A four-state model of the number of promoted electrons in boron trifluoride, bounded by hand

Boron trifluoride, BF₃, is trigonal planar, in the yz plane with one bond along z. It has B–F = 1.31 Å. Take the Coulomb Hamiltonian Ĥ of 6 electrons (26 more are frozen) in 9 orbitals: 1e″⁴ 1a₂′² of Hartree–Fock (RHF) in cc-pVDZ, and the span of their 6 most occupied MP2 natural virtuals. A is the number of promoted electrons, the total occupation of the orbitals that RHF leaves empty.

Keep only the RHF determinant Φ and the normalized parts 1e″ 1a₂′ → 2a₂″ 5e′ of ĤΦ, 1e″² → 2a₂″² of ĤΦ and 1e″² → 2a₂″ 2e″ of ĤΦ. In that order, rounding defines a finite model. With rows separated by semicolons, the energy above Φ's, in 0.01 Eh, is
H = [0, 16, 11, 13; 16, 232, 11, 6; 11, 11, 219, −33; 13, 6, −33, 282],
and A = 0.1B, with
B = [0, 0, 0, 0; 0, 20, 0, 0; 0, 0, 20, 0; 0, 0, 0, 20].
Enclose ⟨B⟩ in the lowest eigenvector ψ of H, whose eigenvalue is E₀. Bounds are rounded outwards.

The bounds on s² and 2sΔ, and the second proof's energy U, are rounded up before they are used. Widths and the percentage come from the printed numbers.

Without its first row and column, H has Gershgorin discs that start at 232 − 11 − 6 = 215, 219 − 11 − 33 = 175 and 282 − 6 − 33 = 243. By interlacing, its second eigenvalue is at least β = 175. The discs of B give 0 ≤ B ≤ 20. A trial vector with mean energy U and variance σ² is within an angle of ψ whose sine s obeys s² ≤ σ²/(σ² + (β − U)²). If B has mean b and variance Δ² in it, splitting ψ along and across it gives b − 2sΔ − s²(b − 0) ≤ ⟨B⟩ ≤ b + 2sΔ + s²(20 − b).

Φ itself has U = b = 0, σ² = 16² + 11² + 13² = 546 and Δ² = 0. So s² ≤ 546/(546 + 175²) ≈ 0.0176, 2sΔ ≤ 0, and ⟨B⟩ lies in [0.00, 0.36].

First-order perturbation theory gives (1, −16/232, −11/219, −13/282), and 20 times that rounds to v = (20, −1, −1, −1). Then v·v = 403, Hv = (−40, 71, 23, 5) and Bv = (0, −20, −20, −20), so U = −899/403 ≈ −2.2308, σ² = 7195/403 − U² ≈ 12.877, b = 60/403 ≈ 0.149 and Δ² = 1200/403 − b² ≈ 2.956. So s² ≤ 12.877/(12.877 + 177.231²) ≈ 0.000410, 2sΔ ≤ 0.0697, and ⟨B⟩ lies in [0.07, 0.23].

Correcting each entry but the first by its residual over H_ii − U gives (20, −1 − 68.8/234.2, −1 − 20.8/221.2, −1 − 2.8/284.2), and 5 times that rounds to v = (100, −6, −5, −5). Then v·v = 10086, Hv = (−216, 123, 104, 19) and Bv = (0, −120, −100, −100), so U = −22953/10086 ≈ −2.27573, σ² = 72962/10086 − U² ≈ 2.0550, b = 1720/10086 ≈ 0.171 and Δ² = 34400/10086 − b² ≈ 3.382. So s² ≤ 2.0550/(2.0550 + 177.276²) ≈ 6.54×10⁻⁵, 2sΔ ≤ 0.0298, and ⟨B⟩ lies in [0.140, 0.202].

A second proof needs no gap. If H + λB − L is positive, its mean in ψ gives λ⟨B⟩ ≥ L − E₀ ≥ L − U, with U = −2.2757 from the last v. Each L is just under the lowest eigenvalue of H + λB, found numerically, at the best of 12 round λ of each sign. For λ = 1 and L = −2.1081 that matrix is [2.1081, 16, 11, 13; 16, 254.1081, 11, 6; 11, 11, 241.1081, −33; 13, 6, −33, 304.1081]. Eliminating from the last row up, exactly but shown rounded, leaves [1.55238, 15.74351, 12.41068; 15.74351, 253.98972, 11.65108; 12.41068, 11.65108, 237.52714], then [0.90392, 15.13475; 15.13475, 253.41822], and finally 0.90392 − 15.13475²/253.41822 ≈ 4×10⁻⁵. All pivots are positive, so ⟨B⟩ ≥ (−2.1081 + 2.2757)/1 = 0.1676.

For λ = −0.5 and L = −2.3841 that matrix is [2.3841, 16, 11, 13; 16, 224.3841, 11, 6; 11, 11, 211.3841, −33; 13, 6, −33, 274.3841]. Eliminating from the last row up, exactly but shown rounded, leaves [1.76818, 15.71573, 12.5635; 15.71573, 224.2529, 11.72162; 12.5635, 11.72162, 207.41521], then [1.00718, 15.00573; 15.00573, 223.59048], and finally 1.00718 − 15.00573²/223.59048 ≈ 0.0001. All pivots are positive, so ⟨B⟩ ≤ (−2.3841 + 2.2757)/(−0.5) = 0.2168.

The second proof's interval is 1.3 times narrower than the first proof's best. Together they put ⟨B⟩ in [0.1676, 0.202], and this model's ⟨A⟩ in [0.01676, 0.0202]. Diagonalization (uncertified) gives E₀ = −2.2843, a second eigenvalue of 200.3 against β = 175, and ⟨B⟩ = 0.191, of whose size the width is 18%. With all ¹A₁ states of these orbitals, ⟨A⟩ would be 0.03; the bounds cover neither the truncation nor the rounding.